Rydberg blockade on a 12-site patch of the triangular lattice, at detuning Δ = 4

12 atoms sit on a triangular grid of spacing 1:
   1   2
 3   4   5
   6   7
 8   9  10
  11  12
A radius of 1.9 blockades 38 pairs. No such pair may be doubly excited. In units of half the Rabi frequency, H = −Σ σˣᵢ − Δk on the allowed configurations, where k counts excited atoms and Δ = 4. Bound the lowest energy E₀.

Bounds, including those on Hψ/ψ, ⟨k⟩ and the cliques' levels, are rounded outwards (lower ones down, upper ones up). Widths come from the printed bounds.

Keeping the blockade only inside the cliques {1,2,4,5}, {3,6,7,8}, {9,10,11,12} enlarges the space, which can only lower the energy. Each clique is then a superatom whose drive grows as √size, with lowest level −(4 + √(16 + 4×4))/2 > −4.829, so E₀ ≥ −3×4.829 = −14.487.

Off-diagonal elements are ≤ 0, so E₀ ≥ min Hψ/ψ for any ψ > 0 (Barta). The N(k) configurations with k excitations leave at most F(k) atoms free to be excited. Take ψ = 1.2ᵏ. Then Hψ/ψ (last column) is lowest for an excited set that leaves the most free:
k | N | such a set | its free atoms | F | −k/1.2 − 4k − 1.2F ≥
0 | 1 | {} | {1…12} | 12 | −14.4
1 | 12 | {1} | {7…12} | 6 | −12.04
2 | 28 | {3,5} | {9,11,12} | 3 | −13.27
3 | 8 | {1,7,11} | {} | 0 | −14.5
So this ψ gives E₀ ≥ −14.50. From above, ψ = 4.2ᵏ weights the rows by N×17.64ᵏ ≈ 1, 212, 8713, 43,912. The unrounded weights give ⟨k⟩ ≥ 2.827, so E₀ ≤ −(4 + 2/4.2)⟨k⟩ ≤ −12.65.

Now let ψ be any function of k. Barta gives E₀ ≥ −13.95 if every ratio r(k) = ψ(k+1)/ψ(k) has F(k)r(k) ≤ 13.95 − 4k − k/r(k−1). Rounding each down:
  r(0) = 13.95/12 → 1.162
  r(1) = (13.95 − 4 − 1/1.162)/6 → 1.514
  r(2) = (13.95 − 8 − 2/1.514)/3 → 1.542
and finally 13.95 − 12 − 3/1.542 ≈ 0.0045 ≥ 0. This is a tridiagonal eigenproblem with squared off-diagonals (k+1)F(k) = 12, 12, 9. Rayleigh's upper bound replaces F(k) by its mean (k+1)N(k+1)/N(k), giving 12, 2²×28/12 ≈ 9.33, 3²×8/28 ≈ 2.57.

Barta's and Rayleigh's bounds, each optimized separately, with parameters counted after symmetry and widths relative to the 1.1343 that driving provably gains below −12:
  ψ(k), from the two tridiagonal eigenvalues (3 parameters): [−13.9460, −12.7285], 107%
  a factor per excited atom (4 parameters): [−14.4853, −12.8053], 148%
  × a function of k (6 parameters): [−13.4962, −12.8580], 56%
  × a factor per free atom (10 parameters): [−13.1660, −13.1318], 3.0%
  × pair factors at distance 2 in the blockade graph (14 parameters): [−13.1388, −13.1340], 0.42%
  eigenvector (all 49 configurations): [−13.1344, −13.1343]

Eigenvectors also give E₀ ≥ −12.4489 at Δ = 3.75 and −13.8264 at 4.25. By concavity in Δ, the ground state's ⟨k⟩ lies between 4(13.1343 − 12.4489) = 2.7416 and 4(13.8264 − 13.1343) = 2.7684. So a measurement finds one of the 8 maximum independent sets with probability ≥ ⟨k⟩ − 2 ≥ 0.7416 (numerically 0.78).